Ground-state energy in 7 dimensions of matter with the Gaussian core exp(−2r²)

Identical classical particles lie in 7 dimensions at mean density 1, with the pair energy v(r) = exp(−2r²). Bound e₀, the infimum of the energy per particle e over all periodic configurations, with any cell and any number of particles in it.

Bounds are rounded outwards (lower ones down, upper ones up). Gaps come from the printed bounds.

Write v = s + w with s ≥ 0 and ŵ ≥ 0. This Gaussian has v̂(0) = (π/2)^(7/2) = 4.858, more than v(0) = 1, so take w = v and s = 0. Poisson summation gives
e = b + ½ Σ n s(r) + ½ Σ m ŵ(k),
where n is the mean number of partners at distance r, m ≥ 0 is the Bragg intensity at |k| > 0 (1 for each reciprocal vector of a lattice), and transforms use exp(−2πik·x). Both sums are nonnegative, as in Onsager's argument, so e₀ ≥ b = [ŵ(0) − w(0)]/2 ≈ (4.8575756 − 1)/2, which rounds down to 1.928787.

The lowest six of 8 crystals, with the nonzero sum taken over all shells and its tail bounded:
crystal | first two r (n) | first two k (m) | ½ Σ m ŵ | e, at most
D₇⁺ | 1.323 (64), 1.414 (84) | 1.323 (64), 1.414 (84) | 0.038175 | 1.96697
E₇* | 1.287 (56), 1.486 (126) | 1.346 (126), 1.903 (756) | 0.04017 | 1.96896
E₇ | 1.346 (126), 1.903 (756) | 1.287 (56), 1.486 (126) | 0.044064 | 1.97286
D₇* | 1.104 (14), 1.461 (128) | 1.281 (84), 1.811 (574) | 0.06228 | 1.99107
A₇* | 1.085 (16), 1.421 (56) | 1.219 (56), 1.724 (420) | 0.08933 | 2.01812
D₇ | 1.281 (84), 1.811 (574) | 1.104 (14), 1.461 (128) | 0.09254 | 2.02133

The sums can't both be small. For any radial Schwartz function g, Σ n g(r) − Σ m ĝ(k) = ĝ(0) − g(0), so g ≤ s and ĝ ≥ −ŵ give Cohn and Kumar's bound e₀ ≥ b + [ĝ(0) − g(0)]/2. One shell, the same in r and k, satisfies this identity for every cubic in x = πr² times e⁻ˣ if 8x² − 66x + 99 = 0 and n = m = eˣ/((4/7)x − 1). The larger root is x = 6.279, so r = 1.4138 and n = 206.1. A cubic can thus gain at most (206.1/2)(0 + 0.0002528), which rounds up to 0.0261. With x = πr² and y = πk², the transform takes x, x², x³ times e⁻ˣ to 3.5 − y, 15.75 − 9y + y², 86.625 − 74.25y + 16.5y² − y³ times e⁻ʸ. So
g = (−0.145 − 0.0305x + 0.0207x² − 0.00194x³) e⁻ˣ has
ĝ = (−0.0937775 − 0.011755y − 0.01131y² + 0.00194y³) e⁻ʸ.
Interval arithmetic proves both inequalities for this pair, which gains 0.02561125: e₀ ≥ 1.954.

Optimized polynomials, verified in the same way. Gaps are relative to the correlation energy, 0.4618, by which the upper bound undercuts the 2.4288 of uncorrelated particles. The shells (uncertified) are the first with a weight over 0.001 in the relaxed optimum, the cheapest n, m ≥ 0 that obey Poisson's formula to that degree. No configuration need have them.
degree | r (n) | k (m) | lower bound | gap | seconds
3 | 1.414 (206) | 1.414 (206) | 1.9548 | 2.6% | 0.2
7 | 1.374 (154), 2.037 (1574) | 1.374 (154), 2.037 (1574) | 1.96245 | 0.98% | 0.1
11 | 1.368 (147), 1.988 (1161) | 1.368 (147), 1.988 (1161) | 1.96371 | 0.71% | 0.2
19 | 1.366 (145), 1.972 (1041) | 1.366 (145), 1.972 (1041) | 1.96406 | 0.63% | 0.3
31 | 1.366 (145), 1.971 (1031) | 1.366 (145), 1.971 (1031) | 1.96408 | 0.63% | 0.6
So 1.96408 ≤ e₀ ≤ 1.96697.

On the D₇⁺ crystal, the slack n (s − g)/2 or m (ŵ + ĝ)/2 of the last g is shared as 16.2% at r = 1.323, 14.0% at r = 1.414, 1.2% at r = 1.936, 37.5% at k = 1.323, 27.6% at k = 1.414, 1.5% at k = 1.936 and 2.0% farther out.

With the g of degree 31, Σ n (s − g) is at most twice the gap of 0.00289 in any configuration at least as good as the best crystal here. For r ≤ 1.1, s − g ≥ 0.0018, so a particle averages at most 3.3 partners there, where an ideal gas has 9.2.